Building the Kantorovich potential of five dipoles on 9 sites of a honeycomb lattice

A finite lattice model has five dipoles, at most one per site. Along two unit vectors at 60°, the sites are A (0,0), B (2,0), C (3,0), D (0,1), E (1,1), F (3,1), G (4,1), H (1,2), J (2,2):

  A   B C
   D E   F G
      H J

The dipolar pair energy 400/r³ is rounded to w = 400, 77, 50, 22, 15, 10, 9, 6, 4 at squared distances r² = 1, 3, 4, 7, 9, 12, 13, 16, 21. The mean occupations are ρ = A 0.2, B 0.9, C 0.3, D 0.7, E 0.9, F 0.4, G 0.9, H 0.4, J 0.3. A plan is a mixture of configurations (lists of occupied sites) with these means, and V is the least mean repulsion of any plan. No quantum state with these occupations has less.

The pair energies are
   B   C   D   E   F   G   H   J
A 50  15 400  77   9   4  22  10
B    400  77 400  77  22  77  50
C         22  77 400  77  50  77
D            400  15   6  77  22
E                 50  15 400  77
F                    400  77 400
G                         22  77
H                            400

Given any potential u on the sites, call a configuration's repulsion minus its sum of u its net energy. If c is the lowest of the 126 net energies, averaging gives V ≥ c + Σ u_i ρ_i. Start from the potential of ρ less the one unit of charge nearest the site (its own first), rounded: u = A 130, B 600, C 440, D 445, E 855, F 517, G 213, H 433, J 264. The lowest is ACEGJ, with c = 506 − 130 − 440 − 855 − 213 − 264 = −1396, so V ≥ −1396 + 2429.9 = 1033.9.

If every lowest configuration has at most k dipoles in a set S, but ρ(S) > k, raising u on S by δ gains δ(ρ(S) − k), until a fuller configuration ties. Each step scans many sets for an S with a large gain. It lists the configurations that are lowest, then one that ties with them soonest and its present net energy.
1. S = BEG has ρ = 2.7 but gets 2 from ACEGJ. ABEGJ has 3 there, at 782 − 130 − 600 − 855 − 213 − 264 = −1280, so δ = 116. Now u = (130, 716, 440, 445, 971, 517, 329, 433, 264), c = −1628, V ≥ 1115.1.
2. S = BCEH has ρ = 2.5 but gets 2 from ABEGJ, ACEGJ. ACEGH has 3 there, at 759 − 130 − 440 − 971 − 329 − 433 = −1544, so δ = 84. Now u = (130, 800, 524, 445, 1055, 517, 329, 517, 264), c = −1796, V ≥ 1157.1.
3. S = BDEFG has ρ = 3.8 but gets at most 3 from ABEGJ, ACEGH, ACEGJ. BDFGH has 4 there, at 850 − 800 − 445 − 517 − 329 − 517 = −1758, so δ = 38. Now u = (130, 838, 524, 483, 1093, 555, 367, 517, 264), c = −1910, V ≥ 1187.5.
4. S = CEFG has ρ = 2.5 but gets 2 from ABEGJ, BDFGH. CDEGJ has 3 there, at 850 − 524 − 483 − 1093 − 367 − 264 = −1881, so δ = 29. Now u = (130, 838, 553, 483, 1122, 584, 396, 517, 264), c = −1968, V ≥ 1202.
5. S = BCE has ρ = 2.1 but gets at most 2 from ABEGJ, BDFGH, CDEGJ. ABCEG has 3 there, at 1137 − 130 − 838 − 553 − 1122 − 396 = −1902, so δ = 66. Now u = (130, 904, 619, 483, 1188, 584, 396, 517, 264), c = −2100, V ≥ 1208.6.
6. S = BDEH has ρ = 2.9 but gets 2 from ABCEG, ABEGJ, CDEGJ. BCDEG has 3 there, at 1496 − 904 − 619 − 483 − 1188 − 396 = −2094, so δ = 6. Now u = (130, 910, 619, 489, 1194, 584, 396, 523, 264), c = −2112, V ≥ 1214.
7. S = EH has ρ = 1.3 but gets 1 from ABCEG, ABEGJ, BCDEG, CDEGJ. ACEGH has 2 there, at 759 − 130 − 619 − 1194 − 396 − 523 = −2103, so δ = 9. Now u = (130, 910, 619, 489, 1203, 584, 396, 532, 264), c = −2121, V ≥ 1216.7.
8. S = BDHJ has ρ = 2.3 but gets at most 2 from ABCEG, ABEGJ, ACEGH, BCDEG, CDEGJ. BCDGH has 3 there, at 830 − 910 − 619 − 489 − 396 − 532 = −2116, so δ = 5. Now u = (130, 915, 619, 494, 1203, 584, 396, 537, 269), c = −2131, V ≥ 1218.2.
9. S = EFGH has ρ = 2.6 but gets 2 from ABEGJ, BCDEG, BCDGH, BDEGJ, CDEGJ. ABEFH has 3 there, at 1239 − 130 − 915 − 1203 − 584 − 537 = −2130, so δ = 1. Now u = (130, 915, 619, 494, 1204, 585, 397, 538, 269), c = −2133, V ≥ 1218.8.
10. S = ADEGH has ρ = 3.1 but gets 3 from ABEFH, ABEGJ, BCDEG, BCDGH, BCEGH, BDEFG, BDEGJ, CDEGJ. ACEGH has 4 there, at 759 − 130 − 619 − 1204 − 397 − 538 = −2129, so δ = 4. Now u = (134, 915, 619, 498, 1208, 585, 401, 542, 269), c = −2145, V ≥ 1219.2.

The lowest configurations can now be mixed into ρ, and such a plan attains the bound:
probability | configuration | repulsion | sum of u
0.3 | BDEFG | 77 + 400 + 77 + 22 + 400 + 15 + 6 + 50 + 15 + 400 = 1462 | 3607
0.3 | BDEGJ | 77 + 400 + 22 + 50 + 400 + 6 + 22 + 15 + 77 + 77 = 1146 | 3291
0.1 | ABEFH | 50 + 77 + 9 + 22 + 400 + 77 + 77 + 50 + 400 + 77 = 1239 | 3384
0.1 | ACEGH | 15 + 77 + 4 + 22 + 77 + 77 + 50 + 15 + 400 + 22 = 759 | 2904
0.1 | BCDGH | 400 + 77 + 22 + 77 + 22 + 77 + 50 + 6 + 77 + 22 = 830 | 2975
0.1 | BCEGH | 400 + 400 + 22 + 77 + 77 + 77 + 50 + 15 + 400 + 22 = 1540 | 3685
Hence V = 0.3·1462 + 0.3·1146 + 0.1·1239 + 0.1·759 + 0.1·830 + 0.1·1540 = 1219.2, which is 300.89 below the mean field, Σ_{i<j} w_ij ρ_i ρ_j = 1520.09. Relative to that 300.89, the gap was 62% initially, 21% after step 2, 3.5% after step 5, 0.33% after step 8 and 0.13% after step 9.

A state with this density exceeds V by its mean net energy above c. The next configurations are ABCEG (5 above), BCEGJ (5 above), ABEFG (6 above), ACEGJ (20 above), CDEGH (23 above) and ABEGH (34 above), which ties with one other. So any state with this density, quantum or classical, whose repulsion is at most 1219.7 has at least 90% of its probability on the nine lowest ones.